Diffusion coefficient of a generalized exclusion process with up to 3 particles a site

Each site of an infinite chain holds 0 to 3 particles. Strings of adjacent sites change at these rates:
10 ⇌ 01: 3 both ways
11 ⇌ 02: 1 both ways
12 ⇌ 03: 1/2 forward, 1 back
20 ⇌ 11: 1 both ways
21 ⇌ 12: 1 both ways
22 ⇌ 13: 1 forward, 2 back
30 ⇌ 21: 1 forward, 1/2 back
31 ⇌ 22: 2 forward, 1 back
32 ⇌ 23: 3 both ways
In equilibrium the sites are independent, and 0, 1, 2, 3 have probabilities 2/7, 2/7, 2/7, 1/7. Particles are conserved, so there is no gap: if nothing else is conserved, hydrodynamics predicts that a wave of small wave number k relaxes at the rate Dk². Bound the Green–Kubo coefficient D.

Bounds are rounded outwards (lower ones down, upper ones up). Percentages come from the printed bounds, and the one after “at least” is rounded down.

The density is 9/7, and the particle number's variance per site is χ = 52/49. By the Varadhan–Spohn formula, Dχ is the infimum of ΣPc(d + δG)². The sum is over the forward moves, of probability P, rate c and particle displacement d, and δG is the change in any weighted count G of local patterns. G = 0 gives Dχ ≤ (4/49)(3) + (4/49) + (4/49)(1/2) + (4/49) + (4/49) + (4/49) + (2/49) + (2/49)(2) + (2/49)(3) = 6/7, so D ≤ 21/26.

Upper bounds. Let N count a pattern, with * for any site. Scaling one count optimally removes b²/A, where b = ΣPc·d·δG and A = ΣPc·δG². For G = N(12) − N(21), the flux Pc splits by (d, δG) as (1, −1): 60/343, (1, 0): 962/2401, (1, 1): 568/2401, (1, 2): 108/2401. The distinct gains from a pattern of up to 2 sites that contains no 0, alone or less its mirror image:
G | b | A | D ≤
N(12) | 26/343 | 810/2401 | 0.7917
N(13) | 10/343 | 582/2401 | 0.8044
N(23) | 18/343 | 386/2401 | 0.7916
N(12) − N(21) | 52/343 | 1420/2401 | 0.7711
N(13) − N(31) | 20/343 | 892/2401 | 0.7991
N(23) − N(32) | 36/343 | 908/2401 | 0.7803
Together, N(12) − N(21), N(13) − N(31) and N(23) − N(32) have A = [[1420,−508,532], [−508,892,−548], [532,−548,908]]/2401 and b = (52/343, 20/343, 36/343). The weights −A⁻¹b = (−0.300, −0.620, −0.476) remove b·A⁻¹b, and give D ≤ 0.6837.

Lower bounds. Take other reversible rates a, of either sign, on the same moves, such that forward minus backward rates in a window equal h(window less its last site) − h(window less its first). Then ΣPa·δG = 0 for every G, and Cauchy–Schwarz gives Dχ ≥ (ΣPad)²/Σ(Pa²/c).
With each rule padded to 2 sites, take a = 2 for 10→01, 2 for 11→02, 2 for 12→03, 2 for 20→11, 2 for 21→12, 1 for 22→13, 4 for 30→21, 2 for 31→22, 2 for 32→23. Then h = 2[1] + 2[2] + 4[3], where brackets test a pattern. So Dχ ≥ (60/49)²/(128/49), and D ≥ 225/416.

Optimizing over all patterns, or all such rates, within a window:
sites | independent choices of a | D ≥ | D ≤ | seconds
2 | 3 | 0.5418 | 0.6837 | 0.01
3 | 3 | 0.5418 | 0.6710 | 0.07
4 | 24 | 0.6526 | 0.6688 | 1
5 | 78 | 0.6562 | – | 2

So 0.6562 ≤ D ≤ 0.6688, a width of 1.9% of the upper bound. The uncorrelated estimate G = 0 is too high by at least 20%. With the same rates at other densities (a on 4 sites, G on 3):
density | bound from G = 0 | D ≥ | D ≤
201/1639 | 2.145 | 2.121 | 2.126
33/79 | 1.317 | 1.217 | 1.235
123/53 | 1.290 | 1.199 | 1.216
2529/911 | 2.200 | 2.180 | 2.185